Electrons at fillings 2/11, 1/3 and 1/2 of the n = 1 Landau level, above a metal gate

Spin-polarized electrons on the infinite plane are confined to the n = 1 Landau level, with ν particles per flux quantum. Lengths are in magnetic lengths ℓ, and energies in e²/ℓ. A metal plane at distance 3 gives each charge an opposite image. The pair potential is v(r) = 1/r − 1/√(r² + 36), with transform v̂(k) = 2π(1 − exp(−6k))/k. The level's form factor is F = 1 − (1/2)x, with x = k². We bound ε, the least interaction energy per particle less the uniform mean field, in this projected model.

Bounds are rounded outwards: lower ones and their terms down, and upper ones (the trial states' energies) up. Gaps and percentages come from the printed numbers.

The guiding centres Rⱼ have a structure factor s = ⟨|Σⱼ exp(ik·Rⱼ)|²⟩/N ≥ 0, averaged over angles and without the mean density's peak. Write x = k² and [f] = ∫s f exp(−x/2) dx. A particle has on average aₘ = 2ν − 2(−1)ᵐ + [Lₘ] ≥ 0 partners of relative angular momentum m, with Laguerre's Lₘ(x). The statistics make aₘ = 0 for even m. With U = (1 − (1/2)x)² v̂/(4π), ε = ε₀ + [U]/2, where ε₀ = −½∫U exp(−x/2) dx = −0.39253, rounded down. Since s ≥ 0, any W ≤ U has [W] ≤ [U]. A certificate is a W whose moment the constraints bound from below. Interval arithmetic proves each inequality for all x > 0.

Those are the pair constraints. For three-fermion operators O, ⟨O†O + OO†⟩ ≥ 0 gives matrix conditions on the same unknowns. T2 is for a pair with odd m and a hole with angular momentum j about it, up to some m + j. Its diagonal is aₘ/4 + [ψ] ≥ 1, where ψ = 2(i!/(i + l)!) xˡ Lᵢ⁽ˡ⁾(x)² exp(−x/2), i = min(m, j) and l = |m − j|. T1 is for three particles, up to some total angular momentum, and starts with 3a₁ + a₃ ≥ 16 − 16/(3ν).

ν = 2/11.
W = 0.162L₀ + 0.041L₁ + 0.117L₂ + 0.023L₃ = 0.343 − 0.344x + 0.186x²/2 − 0.023x³/6 ≤ U

x | 0.5 | 1 | 1.7 | 4 | 7.5 | 10 | 15
U | 0.3920 | 0.1247 | 0.0086 | 0.2500 | 1.381 | 2.530 | 5.454
W | 0.1938 | 0.0882 | 0.0081 | 0.2097 | 1.377 | 2.370 | 3.171

So [W] = 0.43 − 0.686ν + 0.041a₁ + 0.023a₃, and ε ≥ −0.39253 + 0.15263 = −0.23990.

ν = 1/3. Use T2 for m = 1 and j = 2, with ψ = x(2 − x)² exp(−x/2). The optimum with pair constraints alone violates it, with a₁/4 + [ψ] = 0.769.
W = 0.096L₀ + 0.00775L₁ + 0.086L₂ + 0.007L₃ + 0.031ψ = 0.19675 − 0.20075x + 0.107x²/2 − 0.007x³/6 + 0.031ψ ≤ U

x | 0.5 | 1 | 2 | 4 | 6.5 | 11.8 | 15
U | 0.3920 | 0.1247 | 0 | 0.2500 | 0.9928 | 3.495 | 5.454
W | 0.1368 | 0.0671 | −0.0001 | 0.2422 | 0.9901 | 3.457 | 5.329

So [W] = 0.3655 − 0.3935ν + 0.007a₃ + 0.031(a₁/4 + [ψ] − 1), and ε ≥ −0.39253 + 0.11716 = −0.27537.

ν = 1/2. Use T2 for m = 1 and j = 2, with ψ = x(2 − x)² exp(−x/2). The optimum with pair constraints alone violates it, with a₁/4 + [ψ] = 0.700.
W = 0.1166L₀ + 0.028475L₁ + 0.091L₂ + 0.0073L₃ + 0.0407ψ = 0.243375 − 0.232375x + 0.1129x²/2 − 0.0073x³/6 + 0.0407ψ ≤ U

x | 0.5 | 1 | 1.6 | 4 | 7.1 | 12.4
U | 0.3920 | 0.1247 | 0.0158 | 0.2500 | 1.220 | 3.839
W | 0.1768 | 0.0909 | 0.0158 | 0.2273 | 1.220 | 3.833

So [W] ≥ 0.17350 + 0.0012a₃ + 0.0407(a₁/4 + [ψ] − 1) + 0.0061(3a₁ + a₃ − 16/3), and ε ≥ −0.39253 + 0.08675 = −0.30578.

Upper bounds come from Hartree–Fock states. Uniform occupation gives νε₀, and each density wave adds its direct energy less its exchange.

State | ν = 2/11 | ν = 1/3 | ν = 1/2
uniform occupation | −0.0713 | −0.1308 | −0.1962
stripes | −0.1747 (period 5.5) | −0.2306 (period 5) | −0.2744 (period 5)
triangular Wigner crystal | −0.2056 | −0.2404 | −0.2683
triangular crystal of 2-particle bubbles | −0.1462 | −0.2366 | −0.2773
triangular crystal of 3-particle bubbles | – | −0.2053 | −0.2720

Optimized lower bounds follow, first from the pair constraints up to a given m, and last with one group of them left out.

Constraints | ν = 2/11 | ν = 1/3 | ν = 1/2 | Time
s ≥ 0 alone | −0.3926 | −0.3926 | −0.3926 | –
m ≤ 1 | −0.3926 | −0.3926 | −0.3926 | 0.04 s
m ≤ 3 | −0.2392 | −0.2787 | −0.3130 | 0.04 s
m ≤ 5 | −0.2240 | −0.2780 | −0.3129 | 0.05 s
m ≤ 7 | −0.2210 | −0.2775 | −0.3129 | 0.07 s
m ≤ 11 | −0.2206 | −0.2773 | −0.3125 | 0.07 s
m ≤ 15 | −0.2205 | −0.2771 | −0.3121 | 0.1 s
m ≤ 19 | −0.2204 | −0.2770 | −0.3121 | 0.1 s
pairs and T1 to 15 | −0.2204 | −0.2770 | −0.3016 | 0.3 s
pairs and T2 to 4 | −0.2204 | −0.2746 | −0.3054 | 0.2 s
pairs and T2 to 10 | −0.2203 | −0.2680 | −0.2995 | 0.4 s
pairs and T1 to 15 and T2 to 16 | −0.2197 | −0.2649 | −0.2969 | 1.5 s
m ≤ 19 without the statistics' zeros | −0.2205 | −0.2774 | −0.3128 | –
m ≤ 19 without aₘ ≥ 0 | −0.2622 | −0.2864 | −0.3129 | –

With gaps relative to the best trial state's gain over uniform occupation:
At ν = 2/11, −0.2197 ≤ ε ≤ −0.2056 (10%); T1 and T2 close 4.7% of the gap that pairs leave.
At ν = 1/3, −0.2649 ≤ ε ≤ −0.2404 (22%); T1 and T2 close 33% of the gap that pairs leave.
At ν = 1/2, −0.2969 ≤ ε ≤ −0.2773 (24%); T1 and T2 close 44% of the gap that pairs leave.

The first amplitudes at the relaxations' optima are uncertified, and 0 means under 0.0005.

m | 1 | 3 | 5 | 7
pseudopotential Vₘ | 0.269 | 0.178 | 0.104 | 0.0724
ν = 2/11: aₘ with pair constraints | 0 | 0 | 0 | 0
with T1 and T2 | 0 | 0 | 0 | 0.58
in the best trial state | 0.01 | 0.09 | 0.46 | 1.09
ν = 1/3: aₘ with pair constraints | 0.13 | 0 | 5.04 | 1.30
with T1 and T2 | 0.61 | 0 | 2.84 | 1.53
in the best trial state | 0.28 | 1.40 | 2.08 | 1.52
ν = 1/2: aₘ with pair constraints | 1.49 | 0 | 5.08 | 1.71
with T1 and T2 | 1.51 | 0.88 | 3.17 | 2.16
in the best trial state | 1.45 | 1.64 | 2.28 | 2.47